Raising a lower bound a few operators at a time: 6 electrons in 5 orbitals of the triplet [CH]C1NN1 with its N4–H8 bond stretched to 1.35 Å

The triplet C₂H₄N₂ (SMILES [CH]C1NN1, with its heavy atoms numbered from the left), with its N4–H8 bond stretched from 1.02 to 1.35 Å. We keep 6 electrons in 5 atom-centred combinations of ROHF/6-31G orbitals of the triplet, and freeze the other 24. They are 1 = sp(N4), 2 = sp(N4→H8), 3 = s(H8), 4 = sp(C1), 5 = p(C1).

Let a_p and b_p remove an up and a down electron from orbital p, and E_pq = a_p†a_q + b_p†b_q. Then H = Σ h_pq E_pq + ½ Σ (pq|rs) (E_pq E_rs − δ_qr E_ps) is defined by these rounded integrals, with h_pq = h_qp and (pq|rs) = (qp|rs) = (rs|pq). Any others are set to zero. That can drop small repulsion integrals, apart from their mean field, which we add to h. With that and the rounding, this H is only a model of the active space. Energies are in millihartree.
h11 = −2752, h22 = −2709, h33 = −1824, h44 = −1696, h55 = −1651, h12 = −159, h13 = −105, h14 = 10, h15 = 18, h23 = −220, h24 = −11, h25 = 18, h35 = 16, h45 = −29
(11|11) = 785, (11|22) = 635, (11|33) = 318, (11|44) = 209, (11|55) = 215, (22|22) = 846, (22|33) = 427, (22|44) = 201, (22|55) = 213, (33|33) = 729, (33|44) = 146, (33|55) = 153, (44|44) = 599, (44|55) = 491, (55|55) = 529
(12|12) = 65, (13|13) = 4, (15|15) = 2, (23|23) = 12, (25|25) = 2, (45|45) = 39
(11|12) = −3, (11|13) = 20, (11|23) = −26, (11|24) = 7, (11|25) = 11, (11|34) = −2, (11|35) = −5, (11|45) = 9, (22|12) = 57, (22|13) = 6, (22|15) = 3, (22|23) = −11, (22|24) = 6, (22|34) = −2, (22|35) = −5, (22|45) = 8, (33|12) = 39, (33|13) = −21, (33|15) = 3, (33|23) = 13, (33|24) = 2, (33|34) = −2, (33|35) = 3, (33|45) = 3, (44|12) = −15, (44|13) = 5, (44|14) = −5, (44|15) = −4, (44|23) = −3, (44|34) = −2, (55|12) = −12, (55|13) = 4, (55|14) = −4, (55|15) = −5, (55|23) = −3
(12|13) = −9, (12|14) = 2, (12|15) = 6, (12|23) = 6

E₀ is the lowest energy of this finite-basis H for N↑ = 4 up and N↓ = 2 down electrons. Write u_p = a_p†a_p and d_p = b_p†b_p for the occupations. ⟨H⟩ is linear in the moments, the expectation values of normal-ordered products, which make up the reduced density matrices (RDMs). As H is real, we can take the state to be real, so that a product and its adjoint have the same moment. Minimizing ⟨H⟩ over all values of the moments that meet a chosen set of necessary conditions is a semidefinite program, and gives a lower bound (the variational 2-RDM method, or bootstrap).

The N-representability conditions that we impose are:
- Sum rules: ⟨(N↑ − 4)X⟩ = ⟨(N↓ − 2)X⟩ = 0, where X is 1, a_p†a_q or b_p†b_q.
- Box bounds: a product of occupations has a moment between 0 and 1, and any other moment is within ±0.5.
- ⟨A†A⟩ ≥ 0 for each single operator A that is a product of one or two creators or annihilators.
- The square O†O has ⟨O†O⟩ ≥ 0 for every real combination O of the operators in a chosen basis, so that their moment matrix ⟨A†B⟩ is positive semidefinite. It has a block for each way of changing N↑ and N↓: a†a (with b†b and 1), a†b, b†a, aa, ba, bb, a†a†, a†b†, b†b†, a, b, a† and b†. Complete blocks give the P (pair), Q (hole pair) and G (particle–hole) conditions.

This H is small enough to diagonalize, so we do that first. To make a trial state, we take the main kets of the exact lowest state, and optimize and round their amplitudes. This trial state, which we don't normalize, gives an upper bound. In its kets, pq creates the singlet pair a_p†b_q† + a_q†b_p†, pp creates a_p†b_p†, and a lone p creates a_p†.
ψ = 200|11 23 4 5⟩ + 179|11 22 4 5⟩ + 112|11 33 4 5⟩ − 12|11 22 3 4⟩ − 10|11 55 2 4⟩ − 10|11 55 3 4⟩ − 10|22 33 4 5⟩ − 8|13 22 4 5⟩ + 7|11 33 2 4⟩ − 7|12 33 4 5⟩ + 5|11 22 3 5⟩ − 4|11 33 2 5⟩ − 3|22 55 1 4⟩ − 3|23 55 1 4⟩
Its energy is U ≈ −8717.100, and its correlation energy, counted from the determinant of its most occupied natural orbitals, is 31. The orbitals hold 2.00, 1.16, 0.85, 1.00 and 1.00 electrons, each rounded separately. By the gap we mean U minus the lower bound, and by a gain or loss a rise or fall of the lower bound. We also solve with complete blocks beforehand, and use that bound and E₀ to judge our progress and decide when to stop.

We start from 20 operators, and add 51 by a quick search that, after each solve, takes the candidate with the highest estimated gain per operator. That gives this basis:
Complete blocks: aa, bb
Block a†a: 1, a1†a2, a1†a3, a1†a4, u2, a2†a3, u3, d1, b1†b3, b1†b4, b1†b5, d2, b2†b3, b3†b2, d3
Block a†b: a1†b2, a1†b3, a1†b5, a2†b1, a4†b3
Block b†a: b1†a3, b2†a3
Block ba: b4a4, b5a4, b4a5, b5a5
Block a†a†: a1†a4†, a4†a5†
Block a†b†: all but a3†b4†, a3†b5†, a4†b3†, a4†b4†, a4†b5† and a5†b4†
Block a†: all but a4†
The bound is then −8757.8.

At each step we look for single operators or small groups that would rule out the current minimizer, and shortlist them, mainly by cheap estimates that use ψ. We try each candidate by solving again, and keep the one that raises the bound most per operator. Those that we show or work through are picked afterwards: the winner, and a sample that favours large gains and violations. Choices are made before rounding, and ties or very near ties are broken arbitrarily. Gains, losses and computed bounds follow from the rounded gaps, so a very small gain or loss shows as zero. Moments, matrix entries, weights and other diagnostics are each rounded from unrounded values, so they can disagree in the last digits, or show as zero when small. Numbers are computed in floating point unless they are called proved. Proved bounds are rounded outwards, and the windows between them come from the printed numbers, as do percentages. By the minimizer we mean the optimal moments, taken near their analytic centre if they aren't unique.

The dual solution is a certificate: it writes ⟨H⟩ as the bound plus nonnegative terms, such as weighted squares. A term's slack is its value in ψ, so the slacks add up to the gap and show where the bound, or ψ, falls short. In a tight certificate, an operator's square can therefore have a large weight only if the operator nearly annihilates ψ. A certificate's split into squares isn't unique, so squares that we quote in different places can come from different splits.

Step 1. The gap is 40.7. We try 30 candidates, and show 11.
Terms with most slack, taking at most one from each block: the square of a1†b1† + 0.47 a2†b5† + 0.39 a2†b2† + 0.38 a2†b4† + … with weight 28 has 6; the square of a5a2 − 0.89 a3a1 + 0.81 a2a1 − 0.67 a3a2 + … with weight 4.8 has 4.4; 6.2(0.5 + ⟨u1a4†a5⟩) has 3.1.
(a) The minimizer has ⟨u5b3†b4⟩ = −0.5 (0.00 in ψ; coefficient 0 in ⟨H⟩), ⟨u5⟩ = 0.98, ⟨d3⟩ = 0.40, ⟨d4⟩ = 0.01, ⟨u5d3⟩ = 0.40, ⟨u5d4⟩ = 0.01 and ⟨b3†b4⟩ = 0.02. For O = a5†b3† + a5†b4†,
⟨O†O⟩ = [1 − ⟨u5⟩ − ⟨d3⟩ + ⟨u5d3⟩] + [1 − ⟨u5⟩ − ⟨d4⟩ + ⟨u5d4⟩] + 2[⟨u5b3†b4⟩ − ⟨b3†b4⟩] = 0.02 + 0.02 − 1.04 = −1.00, against less than 0.01 in ψ.
Adding a5†b4† would constrain ⟨u5b3†b4⟩ and ⟨u5b1†b4⟩, whose box-bound terms have slack 2.0 + 1.0 = 3.0. It gains 4.4.
(b) The minimizer has ⟨d3a2†a4⟩ = −0.5 (0.00 in ψ; coefficient 4 in ⟨H⟩, counting every term with this moment), ⟨u2d3⟩ = 0.31 and ⟨u4d3⟩ = 0.40. For O = a4†b3 − 0.9 a2†b3,
⟨O†O⟩ = [⟨d3⟩ − ⟨u4d3⟩] + 0.81[⟨d3⟩ − ⟨u2d3⟩] + 1.8⟨d3a2†a4⟩ = 0.00 + 0.07 − 0.90 = −0.83, against 0.075 in ψ.
Adding a2†b3 would constrain ⟨d3a2†a4⟩, whose box-bound term has slack 2.0. It gains 2.0.
(c) The minimizer has ⟨d4a1†a4⟩ = 0.5 (0.00 in ψ; coefficient −10 in ⟨H⟩), ⟨d5a1†a4⟩ = −0.50 (0.00 in ψ; coefficient −8 in ⟨H⟩), ⟨u1⟩ = 0.99, ⟨d5⟩ = 0.03, ⟨u1u4⟩ = 0.98 and ⟨d4d5⟩ = 0.00. For O = a4†a1 − 0.7 d4 + 0.7 d5,
⟨O†O⟩ = [⟨u1⟩ − ⟨u1u4⟩] + 0.49⟨d4⟩ + 0.49⟨d5⟩ − 1.4⟨d4a1†a4⟩ + 1.4⟨d5a1†a4⟩ − 0.98⟨d4d5⟩ = 0.01 + 0.00 + 0.01 − 0.70 − 0.70 + 0.00 = −1.38, against less than 0.01 in ψ.
Adding a4†a1, d4 and d5 would constrain ⟨d4a1†a3⟩ and ⟨d4a1†a4⟩, whose box-bound terms have slack 1.0 + 1.0 = 2.0. They gain 2.1, and separately they gain 0.1, 2.0 and 2.0.
Gains from other candidates: a4†a5 → 4.4; u5 → 2.1; b3†b5 → 3.2; b5a3 → 1.9; a1†a5† → 0.8; a2†a4† → 0.7; a3†a4† → 0.2; a4†b4† → 3.1.
We keep a5†b4†, which puts a pair into sp(C1) and p(C1).

Step 2. The gap is 36.3. We try 29 candidates, and show 9.
(a) The minimizer has ⟨d5a1†a4⟩ = −0.50 (0.00 in ψ; coefficient −8 in ⟨H⟩), ⟨u1⟩ = 0.99, ⟨u4⟩ = 0.99, ⟨d5⟩ = 0.02, ⟨u1d5⟩ = 0.02, ⟨u4d5⟩ = 0.01 and ⟨a1†a4⟩ = 0.01. For O = a1†b5† + a4†b5†,
⟨O†O⟩ = [1 − ⟨u1⟩ − ⟨d5⟩ + ⟨u1d5⟩] + [1 − ⟨u4⟩ − ⟨d5⟩ + ⟨u4d5⟩] + 2[⟨d5a1†a4⟩ − ⟨a1†a4⟩] = 0.01 + 0.00 − 1.02 = −1.01, against less than 0.01 in ψ.
Adding a4†b5† gains 3.5.
(b) The minimizer has ⟨u4b2†b4⟩ = 0.5 (0.00 in ψ; coefficient 0 in ⟨H⟩), ⟨d2⟩ = 0.58, ⟨d4⟩ = 0.01, ⟨u4d2⟩ = 0.58, ⟨u4d4⟩ = 0.01 and ⟨b2†b4⟩ = 0.01. For O = a4†b2† − a4†b4†,
⟨O†O⟩ = [1 − ⟨u4⟩ − ⟨d2⟩ + ⟨u4d2⟩] + [1 − ⟨u4⟩ − ⟨d4⟩ + ⟨u4d4⟩] − 2[⟨u4b2†b4⟩ − ⟨b2†b4⟩] = 0.01 + 0.01 − 0.98 = −0.96, against less than 0.01 in ψ.
Adding a4†b4† gains 5.3.
(c) The minimizer has ⟨d5a1†a3⟩ = 0.50 (0.00 in ψ; coefficient 8 in ⟨H⟩) and ⟨u3d5⟩ = 0.02. For O = a1†b5 + a3†b5,
⟨O†O⟩ = [⟨d5⟩ − ⟨u1d5⟩] + [⟨d5⟩ − ⟨u3d5⟩] − 2⟨d5a1†a3⟩ = 0.00 + 0.00 − 1.00 = −1.00, against less than 0.01 in ψ.
Adding a3†b5 gains 1.0.
Gains from other candidates: a4†a5 → 4.4; b3†b5 → 3.9; a2†b3 → 2.1; b5a3 → 1.9; a1†a3† → 0.1; a2†a4† → 0.6.
We keep a4†b4†, which puts a pair into sp(C1). The new certificate has a4†b4† in the square of a4†b4† + 0.17 a5†b5† − 0.03 a5†b4† − 0.005 a1†b4† + …, with weight 190, and its cross terms with a4†b4† supply −2.0 of the coefficient −10 of ⟨d4a1†a4⟩ in ⟨H⟩.

Step 3. The gap is 31.0. We try 29 candidates, and show 9.
(a) The minimizer has ⟨u4a1†a2⟩ = 0.5 (0.01 in ψ; coefficient −30 in ⟨H⟩), ⟨u4⟩ = 1.00, ⟨u1u4⟩ = 0.98 and ⟨u2u4⟩ = 0.56. For O = a1†a4 + 0.7 a2†a4,
⟨O†O⟩ = [⟨u4⟩ − ⟨u1u4⟩] + 0.49[⟨u4⟩ − ⟨u2u4⟩] − 1.4⟨u4a1†a2⟩ = 0.02 + 0.22 − 0.70 = −0.46, against 0.20 in ψ.
Adding a2†a4 gains 4.3.
(b) The minimizer has ⟨u1a4†a5⟩ = −0.5 (0.00 in ψ; coefficient 18 in ⟨H⟩). For A = a1†a4† and B = a1†a5†,
⟨A†A⟩ = 1 − ⟨u1⟩ − ⟨u4⟩ + ⟨u1u4⟩ = 0
⟨A†B⟩ = −⟨a4†a5⟩ + ⟨u1a4†a5⟩ = −0.50, ⟨B†B⟩ = 1 − ⟨u1⟩ − ⟨u5⟩ + ⟨u1u5⟩ = 0
So O = A + B has ⟨O†O⟩ = −1.0, against 0 in ψ.
Adding a1†a5† gains 2.3.
(c) The minimizer has ⟨d5a2†a4⟩ = 0.5 (0.00 in ψ; coefficient 0 in ⟨H⟩), ⟨u2d5⟩ = 0.02 and ⟨u4d5⟩ = 0.02. For O = b5a2 − b5a4,
⟨O†O⟩ = ⟨u2d5⟩ + ⟨u4d5⟩ − 2⟨d5a2†a4⟩ = 0.02 + 0.02 − 1.00 = −0.96, against less than 0.01 in ψ.
Adding b5a2 gains 2.5.
Gains from other candidates: a4†a2 → 2.6; a4†a5 → 3.5; a5†a4 → 3.1; d5 → 1.1; a2†b3 → 1.5; a3†a4† → 0.9.
We keep a2†a4, which moves an electron from sp(C1) to sp(N4→H8).

Step 4. The gap is 26.66. We try 31 candidates, and show 12.
(a) The minimizer has ⟨d5a1†a3⟩ = 0.50 (0.00 in ψ; coefficient 8 in ⟨H⟩), ⟨u1⟩ = 0.99, ⟨u3⟩ = 0.48, ⟨d5⟩ = 0.02, ⟨u1d5⟩ = 0.02, ⟨u3d5⟩ = 0.02 and ⟨a1†a3⟩ = −0.01. For O = a1†b5† − 0.6 a3†b5†,
⟨O†O⟩ = [1 − ⟨u1⟩ − ⟨d5⟩ + ⟨u1d5⟩] + 0.36[1 − ⟨u3⟩ − ⟨d5⟩ + ⟨u3d5⟩] − 1.2[⟨d5a1†a3⟩ − ⟨a1†a3⟩] = 0.01 + 0.19 − 0.61 = −0.41, against 0.21 in ψ.
Adding a3†b5† gains 2.07.
(b) The minimizer has ⟨d5a3†a4⟩ = −0.5 (0.00 in ψ; coefficient 0 in ⟨H⟩) and ⟨u4d5⟩ = 0.02. For O = b5a3 + b5a4,
⟨O†O⟩ = ⟨u3d5⟩ + ⟨u4d5⟩ + 2⟨d5a3†a4⟩ = 0.02 + 0.02 − 1.00 = −0.96, against less than 0.01 in ψ.
Adding b5a3 gains 1.92.
(c) The minimizer has ⟨u3b3†b5⟩ = −0.5 (−0.01 in ψ; coefficient 6 in ⟨H⟩) and ⟨d3d5⟩ = 0.00. For O = b3†b5 + 0.6 u3,
⟨O†O⟩ = [⟨d5⟩ − ⟨d3d5⟩] + 0.36⟨u3⟩ + 1.2⟨u3b3†b5⟩ = 0.02 + 0.17 − 0.60 = −0.41, against 0.14 in ψ.
Adding b3†b5 gains 3.97.
Gains from other candidates: a1†a5 → 3.69; a4†a3, d4 and d5 → 3.35; a5†a3 → 0.64; b2†b4 → 0.45; b3†b4 → 0.36; d5 → 1.06; a3†b5 → 1.04; a4†b5 → 0.80; a1†a5† → 2.08.
We keep b3†b5, which moves an electron from p(C1) to s(H8).

If a square averages to −v at the minimizer, forcing it up to zero should raise the bound by about kv²/2, where k is its stiffness. A new operator often gains more than that, since it allows other squares too. One extra solve gives the stiffness of every square: 1/k = gᵀ(∇²Φ)⁻¹g, where g is the gradient of that average with respect to the independent moments, and Φ = −μ Σ log det is the interior-point solver's barrier, summed over the blocks and scalar inequalities, at the central path's point with μ = gap/200. These estimates can be a poor guide, so we leave them out at steps where box bounds account for much of the gap.

Step 5. The gap is 22.69. We try 30 candidates, and show 11.
(a) The minimizer has ⟨d5a3†a4⟩ = −0.5 (0.00 in ψ; coefficient 0 in ⟨H⟩), ⟨u3d5⟩ = 0.02 and ⟨u4d5⟩ = 0.02. For O = b5a3 + b5a4,
⟨O†O⟩ = ⟨u3d5⟩ + ⟨u4d5⟩ + 2⟨d5a3†a4⟩ = 0.02 + 0.02 − 1.00 = −0.96, against less than 0.01 in ψ.
Adding b5a3 would give the enlarged matrix the lowest eigenvalue −0.48, whose eigenvector's square has stiffness 120, which suggests a gain of 14. It gains 1.92.
(b) The minimizer has ⟨u3a4†a5⟩ = 0.38 (0.00 in ψ; coefficient 6 in ⟨H⟩), ⟨a1†a4†a5a3⟩ = −0.21 (0.00 in ψ; coefficient 0 in ⟨H⟩), ⟨u3⟩ = 0.47, ⟨u4⟩ = 1.00, ⟨u1u3⟩ = 0.46 and ⟨u4u5⟩ = 0.98. For O = a5†a4 + 0.7 a1†a3 − 0.5 u3,
⟨O†O⟩ = [⟨u4⟩ − ⟨u4u5⟩] + 0.49[⟨u3⟩ − ⟨u1u3⟩] + 0.25⟨u3⟩ + 1.4⟨a1†a4†a5a3⟩ − ⟨u3a4†a5⟩ = 0.02 + 0.00 + 0.12 − 0.29 − 0.38 = −0.53, against 0.11 in ψ.
Adding a5†a4 would give eigenvalue −0.51 and stiffness 11, so we expect 1.4. It gains 3.11.
(c) The minimizer has ⟨u1a4†a5⟩ = −0.5 (0.00 in ψ; coefficient 18 in ⟨H⟩), ⟨u5⟩ = 0.98, ⟨u1u4⟩ = 0.98, ⟨u1u5⟩ = 0.97 and ⟨a4†a5⟩ = 0.00. For O = a1†a4 − a1†a5,
⟨O†O⟩ = [⟨u4⟩ − ⟨u1u4⟩] + [⟨u5⟩ − ⟨u1u5⟩] − 2[⟨a4†a5⟩ − ⟨u1a4†a5⟩] = 0.02 + 0.01 − 1.00 = −0.97, against less than 0.01 in ψ.
Adding a1†a5 would give eigenvalue −0.52 and stiffness 32, so we expect 4.3. It gains 3.84.
Gains from other candidates: u1, a4†a5 and a5†a4 → 5.12; a4†a5 → 3.10; b4†b5 → 3.03; b5†b4 → 3.08; a3†b5 → 1.24; a1†a5† → 2.09; a3†a4† → 0.14; a3†b5† → 0.86.
We keep a1†a5, which moves an electron from p(C1) to sp(N4). Since a1†a5 puts an electron into the nearly full sp(N4), it nearly annihilates ψ, and its square averages to only 0.0017 there. The new certificate has a1†a5 in the square of a1†a5 + 0.79 a1†a3 − 0.53 a1†a4 + 1.14 + …, with weight 7.1, and its cross terms with a1†a5 supply 7.5 of the coefficient 18 of ⟨u1a4†a5⟩ in ⟨H⟩.

Step 6. The gap is 18.85. We try 30 candidates, and show 6.
Slack in each block or other part of the certificate, leaving out any that rounds to zero: box bounds 3.0, single operators 0.8, a†a 4.0, a†b 0.1, aa 2.6, bb 1.6, a†b† 6.6, a† 0.2.
The off-diagonal moments that lower the minimizer's energy most, relative to ψ, are ⟨u2b4†b5⟩ = −0.40 (0.00 in ψ; coefficient 16 in ⟨H⟩), ⟨a1†a2⟩ = 0.024 (0.007 in ψ; coefficient −318 in ⟨H⟩), ⟨d4a1†a3⟩ = −0.5 (0.00 in ψ; coefficient 10 in ⟨H⟩) and ⟨u2a4†a5⟩ = −0.17 (0.00 in ψ; coefficient 16 in ⟨H⟩).
add | lowest eigenvector of the enlarged matrix | eigenvalue −v | eigenvector's square in ψ | k | kv²/2 | gain
a4†a5 | 0.7 a4†a5 − 0.5 a1†a2 − 0.5 a1†a3 − 0.1 u3 + … | −0.58 | 0.009 | 1.9 | 0.32 | 1.01
b5†b4 | 0.8 b5†b4 − 0.4 u3 + 0.4 u2 − 0.2 a2†a3 + … | −0.44 | 0.082 | 5.2 | 0.50 | 3.03
a3†b5 | 0.7 a1†b5 + 0.7 a3†b5 + … | −0.50 | 0.001 | 26 | 3.3 | 1.20
b5a2 | 0.7 b5a2 + 0.6 b4a5 + 0.4 b5a4 + 0.2 b5a5 + … | −0.10 | 0.001 | 130 | 0.65 | 1.00
b5a3 | 0.7 b5a4 + 0.7 b5a3 + … | −0.48 | 0.001 | 130 | 15 | 1.92
a3†a4† | 0.7 a3†a4† + 0.7 a1†a4† − 0.1 a4†a5† | −0.19 | 0 | 12 | 0.22 | 0.22
We keep b5†b4, which moves an electron from sp(C1) to p(C1).

Step 7. The gap is 15.82. We try 30 candidates, and show 8.
Terms with most slack: the square of a1†b1† − 0.36 a1†b2† + 0.32 a5†b3† + 0.31 a2†b2† + … with weight 71 has 2.4; the square of d2 − 0.92 a2†a3 + 0.59 u2 − 0.88 + … with weight 212 has 2.0.
add | eigenvector | −v | in ψ | k | kv²/2 | gain
a3†a5 | 0.7 a1†a4 + 0.5 a3†a5 + 0.4 a1†a5 − 0.2 a1†a2 + … | −0.26 | 0.15 | 3.9 | 0.13 | 0.49
a4†a5 | 0.7 a4†a5 − 0.5 a1†a2 − 0.5 a1†a3 − 0.1 u3 + … | −0.61 | 0.008 | 1.8 | 0.33 | 1.05
b2†b5 | 0.7 b2†b5 − 0.5 a2†a3 + 0.4 u2 + 0.1 d2 + … | −0.10 | 0.008 | 44 | 0.22 | 1.18
b3†b4 | 0.7 b3†b4 + 0.5 a2†a3 − 0.4 u2 + 0.2 u3 + … | −0.48 | 0.015 | 11 | 1.3 | 1.10
d4 | 0.7 d4 + 0.7 a1†a3 − 0.06 a1†a2 + … | −0.49 | 0.001 | 30 | 3.6 | 1.22
a3†b5 | 0.7 a1†b5 + 0.7 a3†b5 + … | −0.50 | <0.001 | 30 | 3.8 | 1.13
b5a3 | 0.7 b5a4 + 0.7 b5a3 + … | −0.48 | 0.001 | 160 | 18 | 1.92
a3†b4† | 0.6 a3†b4† + 0.6 a1†b4† + 0.5 a2†b4† − 0.3 a3†b2† + … | −0.51 | 0.12 | 3.2 | 0.42 | 1.18
We keep b5a3, which takes a pair from s(H8) and p(C1).

Step 8. The gap is 13.90. We try 30 candidates, and show 9.
Slack by part: box bounds 1.0, single operators 0.8, a†a 3.8, a†b 0.1, aa 2.5, ba 0.1, bb 1.7, a†b† 3.7, a† 0.2.
Off the diagonal, the energy is lowered most by ⟨d4a1†a3⟩ = −0.5 (0.00 in ψ; coefficient 10 in ⟨H⟩), ⟨a1†a2⟩ = 0.021 (0.007 in ψ; coefficient −318 in ⟨H⟩), ⟨u2a4†a5⟩ = −0.17 (0.00 in ψ; coefficient 16 in ⟨H⟩) and ⟨b2†b5⟩ = −0.10 (−0.03 in ψ; coefficient 36 in ⟨H⟩).
add | eigenvector | −v | in ψ | k | kv²/2 | gain
a3†a4 | 0.6 a1†a4 − 0.5 a3†a4 − 0.5 a2†a4 + 0.2 d2 + … | −0.15 | 0.033 | 13 | 0.15 | 0.37
a4†a2 | 0.7 a4†a2 − 0.6 a1†a5 − 0.2 b2†b3 − 0.2 d3 + … | −0.33 | 0.003 | 1.6 | 0.09 | 0.95
a4†a5 | 0.7 a4†a5 − 0.5 a1†a2 − 0.5 a1†a3 − 0.1 u3 + … | −0.61 | 0.008 | 1.6 | 0.30 | 1.05
b2†b4 | 0.7 b2†b4 − 0.6 a2†a3 + 0.3 u2 − 0.3 u3 + … | −0.43 | 0.008 | 42 | 3.9 | 1.33
d5 | 0.7 a1†a3 − 0.7 d5 − 0.06 a2†a4 − 0.06 a1†a2 + … | −0.49 | 0.003 | 34 | 4.1 | 1.23
a1†b4, a2†b3, a3†b4 | 0.7 a3†b4 − 0.6 a1†b4 − 0.3 a2†b3 − 0.04 a4†b3 + … | −0.56 | 0.010 | 36 | 5.6 | 2.92
a3†b5 | 0.7 a1†b5 + 0.7 a3†b5 + … | −0.50 | <0.001 | 34 | 4.3 | 1.12
b5a1 | 0.7 b5a1 − 0.7 b5a3 + … | −0.47 | 0.001 | 33 | 3.6 | 0.98
a3†b4† | 0.6 a3†b4† + 0.6 a1†b4† + 0.5 a2†b4† − 0.3 a3†b2† + … | −0.51 | 0.12 | 2.8 | 0.36 | 1.30
We keep b2†b4, which moves an electron from sp(C1) to sp(N4→H8). The new certificate has b2†b4 in the square of d2 − 0.7 b2†b3 + 0.55 u2 + 0.15 b2†b4 − 1.1 + …, with weight 73, and its cross terms with b2†b4 supply all of the coefficient 12 of ⟨u2b2†b4⟩ in ⟨H⟩.

Step 9. The gap is 12.57. We try 30 candidates, and show 10.
(a) The minimizer has ⟨d4a1†a3⟩ = −0.5 (0.00 in ψ; coefficient 10 in ⟨H⟩), ⟨u1⟩ = 0.99, ⟨u3⟩ = 0.46, ⟨d4⟩ = 0.01, ⟨u1d4⟩ = 0.01, ⟨u3d4⟩ = 0.01 and ⟨a1†a3⟩ = 0.00. For O = a1†b4† + 0.6 a3†b4†,
⟨O†O⟩ = [1 − ⟨u1⟩ − ⟨d4⟩ + ⟨u1d4⟩] + 0.36[1 − ⟨u3⟩ − ⟨d4⟩ + ⟨u3d4⟩] + 1.2[⟨d4a1†a3⟩ − ⟨a1†a3⟩] = 0.01 + 0.19 − 0.60 = −0.40, against 0.21 in ψ.
Adding a3†b4† would give eigenvalue −0.37 and stiffness 5.1, so we expect 0.35. It gains 0.91.
(b) The minimizer has ⟨d5a1†a3⟩ = 0.50 (0.00 in ψ; coefficient 8 in ⟨H⟩), ⟨d5⟩ = 0.02, ⟨u1d5⟩ = 0.02 and ⟨u3d5⟩ = 0.02. For O = a1†b5 + a3†b5,
⟨O†O⟩ = [⟨d5⟩ − ⟨u1d5⟩] + [⟨d5⟩ − ⟨u3d5⟩] − 2⟨d5a1†a3⟩ = 0.00 + 0.00 − 1.00 = −1.00, against less than 0.01 in ψ.
Adding a3†b5 would give eigenvalue −0.50 and stiffness 37, so we expect 4.6. It gains 1.12.
(c) The minimizer has ⟨u2b2†b5⟩ = −0.13 (−0.01 in ψ; coefficient 0 in ⟨H⟩), ⟨a2†b5†b2a3⟩ = 0.04 (−0.02 in ψ; coefficient 0 in ⟨H⟩), ⟨u2⟩ = 0.58, ⟨u2u3⟩ = 0.04, ⟨d2d5⟩ = 0.00 and ⟨a2†a3⟩ = 0.45. For O = b2†b5 + 0.6 u2 − 0.6 a2†a3,
⟨O†O⟩ = [⟨d5⟩ − ⟨d2d5⟩] + 0.36⟨u2⟩ + 0.36[⟨u3⟩ − ⟨u2u3⟩] + 1.2⟨u2b2†b5⟩ − 1.2⟨a2†b5†b2a3⟩ − 0.72⟨a2†a3⟩ = 0.020 + 0.209 + 0.151 − 0.156 − 0.048 − 0.324 = −0.148, against 0.029 in ψ.
Adding b2†b5 would give eigenvalue −0.11 and stiffness 35, so we expect 0.21. It gains 1.36.
Gains from other candidates: a3†a5 → 0.49; a4†a5 → 1.03; a5†a4 → 1.04; d5 → 1.24; a1†b4 and a3†b4 → 1.21; a2†b3 → 0.68; a2†a4† → 0.37.
We keep b2†b5, which moves an electron from p(C1) to sp(N4→H8).

Step 10. The gap is 11.21. We try 30 candidates, and show 13.
Terms with most slack: the square of d2 − 0.74 a2†a3 + 0.54 u2 − 0.89 + … with weight 282 has 2.2; the square of a3a2 − 0.49 a4a2 − 0.46 a5a2 + 0.26 a4a3 + … with weight 16 has 1.5.
(a) The minimizer has ⟨a1†a5†a4a2⟩ = 0.38 (0.00 in ψ; coefficient 0 in ⟨H⟩), ⟨u2⟩ = 0.58, ⟨u5⟩ = 0.98, ⟨u1u2⟩ = 0.56 and ⟨u4u5⟩ = 0.98. For O = a1†a2 − a4†a5,
⟨O†O⟩ = [⟨u2⟩ − ⟨u1u2⟩] + [⟨u5⟩ − ⟨u4u5⟩] − 2⟨a1†a5†a4a2⟩ = 0.02 + 0.00 − 0.76 = −0.74, against 0.002 in ψ.
Adding a4†a5 would give eigenvalue −0.54 and stiffness 1.5, so we expect 0.22. It gains 1.02.
(b) The minimizer has ⟨d5a1†a3⟩ = 0.50 (0.00 in ψ; coefficient 8 in ⟨H⟩), ⟨u1⟩ = 0.99, ⟨u3⟩ = 0.46, ⟨d5⟩ = 0.02, ⟨u1d5⟩ = 0.02, ⟨u3d5⟩ = 0.02 and ⟨a1†a3⟩ = −0.01. For O = a1†b5† − 0.6 a3†b5†,
⟨O†O⟩ = [1 − ⟨u1⟩ − ⟨d5⟩ + ⟨u1d5⟩] + 0.36[1 − ⟨u3⟩ − ⟨d5⟩ + ⟨u3d5⟩] − 1.2[⟨d5a1†a3⟩ − ⟨a1†a3⟩] = 0.01 + 0.19 − 0.61 = −0.41, against 0.21 in ψ.
Adding a3†b5† would give eigenvalue −0.37 and stiffness 5.3, so we expect 0.36. It gains 1.06.
(c) For O = a1†b5 + a3†b5,
⟨O†O⟩ = [⟨d5⟩ − ⟨u1d5⟩] + [⟨d5⟩ − ⟨u3d5⟩] − 2⟨d5a1†a3⟩ = 0.00 + 0.00 − 1.00 = −1.00, against less than 0.01 in ψ.
Adding a3†b5 would give eigenvalue −0.50 and stiffness 40, so we expect 5.0. It gains 1.10.
Gains from other candidates: u4 → 0.87; a5†a2 → 0.52; a5†a4 → 0.95; d4 → 1.01; d5 → 1.01; a4†b2 → 0.54; b4a1 and b4a3 → 1.03; b5a1 → 0.99; a1†a5† and a3†a4† → 0.26; a3†a5† → 0.43.
We keep a3†b5, which moves an electron from p(C1) to s(H8) and flips its spin. The new certificate has a3†b5 in the square of a3†b5 + 0.08 a1†b2 + …, with weight 276.
A wider check afterwards shows that we missed u1, which would have gained 1.76.

Step 11. The gap is 10.11. We try 29 candidates, and show 10.
Slack by part: single operators 0.4, a†a 4.0, a†b 0.4, aa 2.4, ba 0.1, bb 0.6, a†b† 2.1, a† 0.1.
Off the diagonal, the energy is lowered most by ⟨a1†a2⟩ = 0.021 (0.007 in ψ; coefficient −318 in ⟨H⟩), ⟨b1†b2⟩ = 0.016 (0.007 in ψ; coefficient −318 in ⟨H⟩) and ⟨u2a4†a5⟩ = −0.17 (0.00 in ψ; coefficient 16 in ⟨H⟩).
add | eigenvector | −v | in ψ | k | kv²/2 | gain
a2†a5 | 0.8 a1†a4 + 0.6 a2†a5 + 0.2 a1†a3 + 0.2 b2†b5 + … | −0.30 | 0.14 | 2.1 | 0.09 | 0.56
u4 | 0.7 a1†a3 + 0.6 u4 − 0.2 d1 − 0.2 + … | −0.15 | 0.002 | 17 | 0.19 | 0.91
a4†a5 | 0.7 a4†a5 − 0.5 a1†a2 − 0.4 a1†a3 − 0.1 u3 + … | −0.61 | 0.009 | 1.4 | 0.26 | 1.08
a5†a4 | 0.7 a5†a4 − 0.4 a2†a3 − 0.3 u3 + 0.3 u2 + … | −0.20 | 0.022 | 29 | 0.58 | 0.99
a2†b2, a3†b2, a4†b2 | 0.7 a4†b2 + 0.6 a3†b2 + 0.4 a2†b2 − 0.1 a4†b3 + … | −0.11 | 0.005 | 20 | 0.12 | 3.27
a2†b3 | 0.8 a4†b3 + 0.4 a2†b3 − 0.3 a3†b5 − 0.2 a1†b3 + … | −0.029 | 0.018 | 420 | 0.18 | 0.77
a1†a5†, a2†a4† | 0.7 a2†a4† − 0.7 a1†a5† + 0.1 a4†a5† + … | −0.44 | 0 | 1.9 | 0.18 | 0.41
a1†a5†, a2†a4†, a3†a4† | 0.7 a1†a5† − 0.5 a2†a4† − 0.5 a3†a4† − 0.1 a1†a4† + … | −0.59 | 0 | 1.3 | 0.23 | 0.50
a2†a5† | 0.7 a2†a5† − 0.7 a4†a5† − 0.1 a1†a4† | −0.089 | 0 | 54 | 0.21 | 0.30
a4† | 0.8 a4† + 0.5 a3† + 0.4 a2† + 0.1 a1† + … | −0.085 | 0.016 | 36 | 0.13 | 0.39
We keep a2†b2, a3†b2 and a4†b2. The operator a2†b2 + 0.8 a3†b2 puts an electron into the bonding combination of sp(N4→H8) and s(H8), φ2 + 0.8φ3 (where φ_p is orbital p), which already holds 0.97 up electrons. So its square averages to only 0.027 in ψ, against 0.32 for a2†b2 alone. The new certificate has a2†b2 in the square of a3†b2 + 0.88 a2†b2 + 0.29 a1†b3 − 0.02 a4†b2 + …, with weight 267, and its cross terms with a2†b2 supply 9.3 of the coefficient 12 of ⟨d2a2†a4⟩ in ⟨H⟩.
A wider check afterwards shows that we missed u1, which would have gained 1.75 by itself.

Step 12. The gap is 6.84. We try 31 candidates, and show 11.
Slack by part: single operators 0.4, a†a 1.9, a†b 0.3, aa 2.2, bb 0.2, a†b† 1.7, a† 0.1.
(a) The minimizer has ⟨d2a2†a5⟩ = −0.033 (−0.019 in ψ; coefficient 0 in ⟨H⟩), ⟨d2a3†a5⟩ = 0.004 (0.017 in ψ; coefficient −10 in ⟨H⟩), ⟨d2⟩ = 0.575, ⟨u2d2⟩ = 0.252, ⟨u3d2⟩ = 0.332, ⟨u5d2⟩ = 0.575 and ⟨d2a2†a3⟩ = 0.280. For O = a5†b2 − 0.7 a2†b2 − 0.7 a3†b2,
⟨O†O⟩ = [⟨d2⟩ − ⟨u5d2⟩] + 0.49[⟨d2⟩ − ⟨u2d2⟩] + 0.49[⟨d2⟩ − ⟨u3d2⟩] + 1.4⟨d2a2†a5⟩ + 1.4⟨d2a3†a5⟩ − 0.98⟨d2a2†a3⟩ = 0.000 + 0.158 + 0.119 − 0.046 + 0.006 − 0.274 = −0.037, against 0.0009 in ψ.
Adding a5†b2 would give eigenvalue −0.021 and stiffness 2400, so we expect 0.53. It gains 1.23.
(b) The minimizer has ⟨a1†a2†a5a4⟩ = −0.29 (0.00 in ψ; coefficient 0 in ⟨H⟩), ⟨u1⟩ = 0.99, ⟨u4⟩ = 1.00, ⟨u1u5⟩ = 0.97 and ⟨u2u4⟩ = 0.58. For O = a5†a1 − 0.5 a2†a4,
⟨O†O⟩ = [⟨u1⟩ − ⟨u1u5⟩] + 0.25[⟨u4⟩ − ⟨u2u4⟩] + ⟨a1†a2†a5a4⟩ = 0.020 + 0.105 − 0.290 = −0.165, against 0.11 in ψ.
Adding a5†a1 would give eigenvalue −0.15 and stiffness 0.90, so we expect 0.01. It gains 0.55.
(c) The minimizer has ⟨a1†a5†a4a2⟩ = 0.31 (0.00 in ψ; coefficient 0 in ⟨H⟩), ⟨u2⟩ = 0.58, ⟨u5⟩ = 0.98, ⟨u1u2⟩ = 0.57 and ⟨u4u5⟩ = 0.98. For O = a1†a2 − a4†a5,
⟨O†O⟩ = [⟨u2⟩ − ⟨u1u2⟩] + [⟨u5⟩ − ⟨u4u5⟩] − 2⟨a1†a5†a4a2⟩ = 0.01 + 0.00 − 0.62 = −0.61, against 0.002 in ψ.
Adding a4†a5 would give eigenvalue −0.46 and stiffness 1.4, so we expect 0.15. It gains 1.36.
Gains from other candidates: a5†a2 → 0.92; a5†a4 → 1.25; u5 → 1.18; b4a2 → 0.10; a1†a2† → 0.03; a1†a5† and a3†a4† → 0.46; a2†a4† → 0.39; a3†a4† and a3†a5† → 2.28.
We keep a4†a5, which moves an electron from p(C1) to sp(C1).

Step 13. The gap is 5.48. We try 31 candidates, and show 9.
Off the diagonal, the energy is lowered most by ⟨a1†a2⟩ = 0.024 (0.007 in ψ; coefficient −318 in ⟨H⟩), ⟨b1†b2⟩ = 0.021 (0.007 in ψ; coefficient −318 in ⟨H⟩) and ⟨u4a1†a3⟩ = −0.25 (0.00 in ψ; coefficient 10 in ⟨H⟩).
add | eigenvector | −v | in ψ | k | kv²/2 | gain
u4 | 0.7 a1†a3 + 0.6 u4 − 0.2 d1 − 0.2 + … | −0.21 | 0.004 | 65 | 1.4 | 0.87
a5†a2 | 0.7 a5†a2 + 0.7 a1†a4 + 0.07 a1†a3 + 0.06 u3 + … | −0.49 | 0.002 | 0.47 | 0.06 | 0.75
a5†a4 | 0.6 a5†a4 − 0.5 a2†a3 − 0.4 a1†a2 − 0.3 u3 + … | −0.026 | 0.0013 | 21 | 0.01 | 0.12
u5 | 0.7 a1†a3 − 0.6 u5 + 0.2 d1 + 0.2 + … | −0.21 | 0.003 | 63 | 1.4 | 1.45
a3†b3, a5†b2, a5†b3 | 0.6 a5†b3 − 0.5 a5†b2 − 0.5 a3†b3 + 0.3 a3†b2 + … | −0.067 | 0.0005 | 25 | 0.06 | 3.51
a5†b2 | 0.7 a5†b2 − 0.5 a3†b2 − 0.4 a2†b2 − 0.2 a1†b3 + … | −0.019 | 0.0007 | 2800 | 0.51 | 1.15
b5a2 | 0.7 b5a5 + 0.6 b5a2 − 0.3 b5a4 + 0.1 b4a4 + … | −0.032 | 0.0015 | 160 | 0.08 | 0.44
a1†a2† | 0.7 a1†a2† + 0.7 a4†a5† + … | −0.49 | 0 | 0.46 | 0.06 | 0.01
a3†a4† | 0.7 a3†a4† + 0.7 a1†a4† − 0.1 a4†a5† | −0.25 | 0 | 48 | 1.5 | 0.73
We keep u5, which counts the up electrons in p(C1). The new certificate has u5 in the square of d2 − 0.66 u5 − 0.54 b2†b3 + 0.23 b3†b2 + …, with weight 182.

Step 14. The gap is 4.03. We try 30 candidates, and show 14.
Terms with most slack: the square of d2 − 0.51 b2†b3 + 0.48 u2 − 0.93 + … with weight 270 has 1.0; the square of a1†b1† − 0.97 a1†b2† + 0.61 a5†b3† − 0.52 a2†b1† + … with weight 73 has 0.6.
(a) The minimizer has ⟨b2†b5⟩ = −0.042 (−0.030 in ψ; coefficient 36 in ⟨H⟩) and ⟨u4b4†b5⟩ = 0.0025 (0.0000 in ψ; coefficient 0 in ⟨H⟩). For A = u4, B = b5†b4, C = b2†b5 and D = 1,
⟨A†A⟩ = ⟨u4⟩ = 0.9966
⟨A†B⟩ = ⟨u4b4†b5⟩ = 0.00255, ⟨B†B⟩ = ⟨d4⟩ − ⟨d4d5⟩ = 0.0063
⟨A†C⟩ = ⟨u4b2†b5⟩ = −0.0381, ⟨B†C⟩ = 0, ⟨C†C⟩ = ⟨d5⟩ − ⟨d2d5⟩ = 0.0098
⟨A†D⟩ = ⟨u4⟩ = 0.99655, ⟨B†D⟩ = ⟨b4†b5⟩ = −0.00204, ⟨C†D⟩ = ⟨b2†b5⟩ = −0.0422, ⟨D†D⟩ = 1
So O = A − 0.7B − 0.5C − D has ⟨O†O⟩ = −0.0015, against 0.00074 in ψ.
Adding u4 would give eigenvalue −0.0039 and stiffness 11000, so we expect 0.08. It gains 0.73.
(b) The minimizer has ⟨a1†a2†a4a3⟩ = 0.072 (0.00 in ψ; coefficient 0 in ⟨H⟩), ⟨u2⟩ = 0.58, ⟨u3⟩ = 0.44, ⟨u1u3⟩ = 0.43 and ⟨u2u4⟩ = 0.58. For O = a1†a3 − a4†a2,
⟨O†O⟩ = [⟨u3⟩ − ⟨u1u3⟩] + [⟨u2⟩ − ⟨u2u4⟩] − 2⟨a1†a2†a4a3⟩ = 0.010 + 0.000 − 0.144 = −0.134, against 0.002 in ψ.
Adding a4†a2 would give eigenvalue −0.084 and stiffness 1.1, so we expect less than 0.01. It gains 0.02. The new minimizer satisfies this square mainly by moving ⟨a1†a2†a4a3⟩ from 0.072 to 0.000.
(c) The minimizer has ⟨a4†b3†b2a5⟩ = −0.012 (0.000 in ψ; coefficient 0 in ⟨H⟩), ⟨d2⟩ = 0.572, ⟨d3⟩ = 0.422, ⟨u4d2⟩ = 0.571 and ⟨u5d3⟩ = 0.422. For O = a4†b2 − a5†b3,
⟨O†O⟩ = [⟨d2⟩ − ⟨u4d2⟩] + [⟨d3⟩ − ⟨u5d3⟩] + 2⟨a4†b3†b2a5⟩ = 0.001 + 0.000 − 0.024 = −0.023, against less than 0.0001 in ψ.
Adding a5†b3 would give eigenvalue −0.015 and stiffness 2100, so we expect 0.24. It gains 0.90.
Gains from other candidates: u1 → 0.73; a2†a1 → 0.67; a4†a1 → 0.08; a1†b1 → 0.31; a2†b5, a4†b5 and a5†b5 → 0.60; a5†b1 → 0.14; a5†b2 → 0.57; b4a2 → 0.11; b5a2 → 0.30; a1†a2† and a3†a4† → 0.28; a3†a4† → 0.26.
We keep a5†b3, which moves an electron from s(H8) to p(C1) and flips its spin. To see why a5†b3 and a3†b2 go together, note that a5†b3|11 33 2 4⟩ = −a3†b2|11 22 4 5⟩. These kets have amplitudes 7 and 179 in ψ, so they cancel in a5†b3 + 0.039 a3†b2. Its square averages to 0.0000009 in ψ, against 0.00039 for a5†b3 alone. The new certificate has a5†b3 in the square of a5†b3 − 0.21 a1†b3 − 0.04 a1†b2 + 0.018 a3†b2 + …, with weight 363.

In tables, O combines the new operators, and perhaps some already in the basis, so that its square has a negative average at the minimizer.

Steps 15 to 21, showing only what we keep:
step | gap | add | O | ⟨O†O⟩ | in ψ | gain
15 | 3.13 | a5†b2 | a5†b2 − a5†b3 | −0.014 | 0.0002 | 1.68
16 | 1.449 | a2†b3 | a4†b3 − 0.9 a2†b3 + 0.5 a2†b2 | −0.039 | 0.0005 | 0.448
17 | 1.001 | a4†a3 | a4†a3 − a4†a5 | −0.033 | 0.0007 | 0.161
18 | 0.840 | a1†b1 | a1†b1 + a3†b2 + 0.9 a2†b2 + 0.05 a2†b1 | −0.0013 | 0.00007 | 0.147
19 | 0.693 | u1 | a4†a5 + 0.8 u1 + 0.8 b5†b4 + 0.4 a1†a5 − 0.4 u5 − 0.4 | −0.00070 | 0.0014 | 0.136
20 | 0.557 | a2†a5 | a4†a5 − 0.5 a1†a2 + 0.4 u5 − 0.4 d1 + 0.4 b1†b3 − 0.06 a2†a5 | −0.00022 | 0.00066 | 0.102
21 | 0.455 | a3†b5† | a2†b2† + 0.6 a2†b3† − 0.4 a2†b5† − 0.3 a3†b5† | −0.010 | 0.0063 | 0.083

With 23 operators added, the bound is −8717.472 and the gap is 0.372. We stop here to keep the program small.

To judge what completing one block would gain, we can add up kv²/2 over the negative eigenvectors that it would have at the last minimizer:
block | lowest eigenvalue | Σ kv²/2 | gain
a†a | −0.030 | <0.001 | 0.281
a†b | −0.027 | <0.001 | 0.250
b†a | −0.0053 | <0.001 | 0.004
ba | −0.027 | <0.001 | 0.188
a†a† | −0.011 | <0.001 | 0.066
a†b† | −0.014 | <0.001 | 0.147
b†b† | 0 | 0 | 0.000
Completing every block, which gives all of P, Q and G, would leave a gap of 0.089. Adding the T1 and T2 conditions as well, ⟨O†O + OO†⟩ ≥ 0 for every cubic O, would leave 0.089.

Call an orbital full if it holds over 1.5 electrons in ψ, empty if under 0.5, and otherwise half-full. This is what the bound loses when a whole class of operators is taken out of the basis, leaving aside the constant and any linear operators:
takes electrons from | puts them into | operators | loss
full | full | 3 | 0.562
half-full | full | 11 | 43.6
half-full | half-full | 25 | 206.3
full | half-full | 1 | 0.599
full, half-full | – | 8 | 0.143
half-full, half-full | – | 17 | 41.2
– | full, half-full | 9 | 71.7
– | half-full, half-full | 14 | 126.8
– | full, full | 1 | 28.16

A cheaper search takes the candidate with the highest score per operator at each step, without trying the others. Let −v be the lowest eigenvalue that the candidate's block would have at the minimizer, and s the average in ψ of that eigenvector's square. From the same start, each score picks up to 13 operators, and stops sooner if it finds no candidate that fits. These are its picks, and the gap after each:
By the violation v: a4†b4† → 37.6; a5†b4† → 31.0; a4†a5 → 27.53; a2†a4† → 25.99; a3†b5† → 23.96; a4†b5† → 18.75; a3†b4† → 13.50; a4†b3† → 11.69; a3†a4† → 10.65; a5†a4 → 10.55; a5†a2 → 8.40; b5†b4 → 7.29; b3†b5 → 5.92.
By the relative violation v/(v + s): a1†a2† → 40.6; a1†a3† → 40.3; a1†a5† → 39.5; a2†a3† → 38.7; a2†a4† → 37.4; a2†a5† → 34.1; a3†a4† → 32.0; a3†a5† → 31.2; b4a1 → 30.2; b4a3 → 29.24; b4a2 → 28.20; a1†b4 → 28.08; a4†b5 → 27.01.
By their product v²/(v + s): a4†b4† → 37.6; a5†b4† → 31.0; a4†a5 → 27.53; a2†a4† → 25.99; b3†b5 → 22.01; a3†b5 → 20.77; a4†b5 → 18.73; a2†b5 → 16.60; a3†b4 → 13.04; b3†b4 → 12.07; a3†a4† → 11.25; a5†a4 → 11.01; a5†a2 → 10.12.
The search above left 6.84 after 13 operators.

The sum-of-squares certificate for the conditions that we chose, rounded to rational numbers and verified in exact arithmetic, proves E₀ ≥ −8717.472. These are some of its main squares:
weight | operator | slack
676 | a2†b2† + 0.38 a3†b2† + 0.2 a2†b3† + 0.17 a2†b1† + … | 0.027
301 | u2 + 0.77 u3 + 0.72 u1 − 2.9 + … | 0.058
288 | a3†b3† + 0.89 a3†b2† + 0.2 a1†b2† − 0.08 a1†b3† + … | 0.004
278 | a1†b3 − 0.56 a1†b2 + 0.23 a2†b2 + 0.22 a1†b1 + … | 0.001
253 | a2†b2 + 0.91 a3†b2 + 0.71 a1†b1 + 0.4 a1†b2 + … | 0.001
116 | u5 + 0.52 b1†b3 + 0.5 u1 − 1.31 + … | 0.009
The operator a2†b2† + 0.8 a3†b2† puts an electron into the bonding combination of sp(N4→H8) and s(H8), φ2 + 0.8φ3, which already holds 0.97 up electrons. So its square averages to only 0.018 in ψ, against 0.10 for a2†b2† alone.

With the trial state, we have proved −8717.472 ≤ E₀ ≤ −8717.099, a window of 0.373, or 1.2% of ψ's correlation energy. Our earlier diagonalization gave E₀ ≈ −8717.188, so the lower bound is off by 0.284 and the upper by 0.089.